Weighted cluster bounds for the Kondo lattice model on the chain at n = 1/2

Spin-½ electrons move on an infinite one-dimensional lattice. Each site i also has a localized spin ½, labelled i′. The bonds are j–(j+1). Each site has two bonds.

  H = −Σ_bonds t T_ij + Σ_sites J_K S_i·S_i′,

with T_ij = Σ_σ (c†_iσ c_jσ + h.c.), n_i = n_i↑ + n_i↓ and S_i the spin at i. Here t = 1 and J_K = 2. There are n = 1/2 electrons per site, and e is the ground-state energy per site. How well do clusters of 2 to 5 sites, and stars, bound e from below?

Bounds are rounded outwards (lower ones down, upper ones up), and levels are rounded down unless marked “about”. Unless stated otherwise, gaps and percentages come from the printed numbers.

Single bonds. Sharing each site's terms equally among its bonds writes H as a sum of two-site operators h.
  1 per cell: h = −T_12 + (S_1·S_1′ + S_2·S_2′). With N = 0 to 4 electrons the lowest levels are 0, −0.25 − 0.5√7 ≥ −1.5729, −2.3074, −0.25 − 0.5√7 ≥ −1.5729 and 0.
A bond holds N = 1 on average, and that level lies on the levels' lower convex hull, so e ≥ −1.5729.

Stars. Give each site its own terms, with μ = −1.5, and half of each of its bonds. Its neighbours then enter through a single orbital 2, with hopping ½√(Σt²).
  Σt² = 2 × 1², so h = −√0.5 T_12 + 2 S_1·S_1′ + 1.5 n_1, with lowest levels 0, −0.5√2 ≥ −0.7072, −0.7352, 1.5 − 0.5√11 ≥ −0.1584 and 3 for N = 0 to 4.
So e ≥ −0.7352 − 1.5 × 0.5 = −1.4852.

Upper bounds come from trial states. Uncorrelated sites, filled at random so as to minimize just the on-site terms, have energy −0.75. A Fermi sea among frozen local spins (hardly any net spin) gives e ≤ −0.9893. Matrix-product states of bond dimension 16, 40 and 100 give e ≤ −1.2647, −1.2664 and −1.2666, the last with Sᶻ = 1/4 per cell. A gap is the distance from a lower bound to −1.2666, relative to the energy −0.75 + 1.2666 = 0.5166 gained over the uncorrelated sites.

Anderson's clusters. Averaging a ground state over the lattice's symmetries keeps its energy and gives equivalent terms equal means. So if a cluster operator h has the same total coefficient, for each type of term, as one cell of H − μ Σ n_i, then e − 0.5μ = ⟨h⟩, which is at least the lowest level λ of h over all sectors of particle number and Sᶻ. Each bound has its own best μ, and a cluster's means refer to a mixture of the lowest states of h with the right density. The table gives the lower bound on e when each total is shared equally, and when the shares are optimized.
row | sites | bonds | largest sector | equal weights | optimized | gap | seconds
(a) | 0 1 2 | 2 | 56 | −1.3894 | −1.3642 | 19% | <0.1
(b) | 0 1 2 3 | 3 | 346 | −1.3840 | −1.3347 | 13% | 0.3
(c) | 0 1 2 3 4 | 4 | 2252 | −1.3347 | −1.3039 | 7.2% | 2

Number the sites as listed, from 1. Row (a) has bonds 12 23. Its optimized weights, at μ = −1.84, round to
  h = −(T_12 + T_23)/2 + 0.97(S_1·S_1′ + S_3·S_3′)/2 + 1.03 S_2·S_2′ + 0.86(n_1 + n_3)/2 + 0.98 n_2.
With 0, 1, 2, … electrons the lowest levels are about 0.00, −0.444, −0.444, −0.21, 0.56, 1.61, 3.68. The proved minimum gives e ≥ −0.4443 − 1.84 × 0.5 = −1.3643. A separate certificate, not shown, has less rounded coefficients, and its own minimum over all particle numbers gives −1.3642.

Row (b) has bonds 12 23 34. Its optimized weights, at μ = −1.78, round to
  h = −0.49(T_12 + T_34)/2 − 0.51 T_23 + 0.46(S_1·S_1′ + S_4·S_4′)/2 + 1.54(S_2·S_2′ + S_3·S_3′)/2 + 0.37(n_1 + n_4)/2 + 1.41(n_2 + n_3)/2.
The levels are about 0.00, −0.38, −0.445, −0.409, −0.23, 0.18, 0.63, 1.85, 3.56. The proved minimum gives e ≥ −0.4447 − 1.78 × 0.5 = −1.3347.

Row (c) has bonds 12 23 34 45. In its certificate, at μ = −1.78, h is the sum over rows of the coefficient times the average of the operators.
operators | equal share | mean at equal shares (uncertified) | optimized coefficient, rounded
T_ij, total −1:
  T_12, T_45 | 1/2 | 0.79 | −0.32
  T_23, T_34 | 1/2 | 0.70 | −0.68
S_i·S_i′, total 2:
  S_1·S_1′, S_5·S_5′ | 2/5 | −0.28 | 0.31
  S_2·S_2′, S_4·S_4′ | 2/5 | −0.31 | 0.99
  S_3·S_3′ | 1/5 | −0.30 | 0.7
n_i, total 1.78:
  n_1, n_5 | 2/5 | 0.43 | 0.26
  n_2, n_4 | 2/5 | 0.55 | 0.89
  n_3 | 1/5 | 0.54 | 0.63
The levels are about 0.00, −0.32, −0.414, −0.414, −0.35, −0.19, 0.11, 0.42, 1.23, 2.14, 3.56. The proved minimum gives e ≥ −0.4141 − 1.78 × 0.5 = −1.3041. A separate certificate with less rounded coefficients gives −1.3039. Equal weights let ⟨n_2⟩ exceed ⟨n_1⟩ by 0.12, and the optimum brings both to about 0.50.

Reweighting (c) gains 0.0308, or 45% of its gap at equal weights. By the unrounded bounds of separate runs, reweighting only n_i gives 12% of that gain, only T_ij gives 5% and only S_i·S_i′ gives 1%. Reweighting all but n_i gives 7%, all but T_ij gives 40% and all but S_i·S_i′ gives 30%.

The gap 0.0373 of (c) splits among the terms of H by the difference of their uncertified means:
term | coefficient per site | mean in the bound | in the best trial state | part of the gap
T_ij | −1 | 0.686 | 0.643 | 0.043
S_i·S_i′ | 2 | −0.309 | −0.312 | −0.006

Result: −1.3039 ≤ e ≤ −1.2666, a gap of 7.2%. The lower bound comes from the separate certificate for row (c). The best mean-field energy found, −0.9893, is too high by 0.2773 to 0.3146.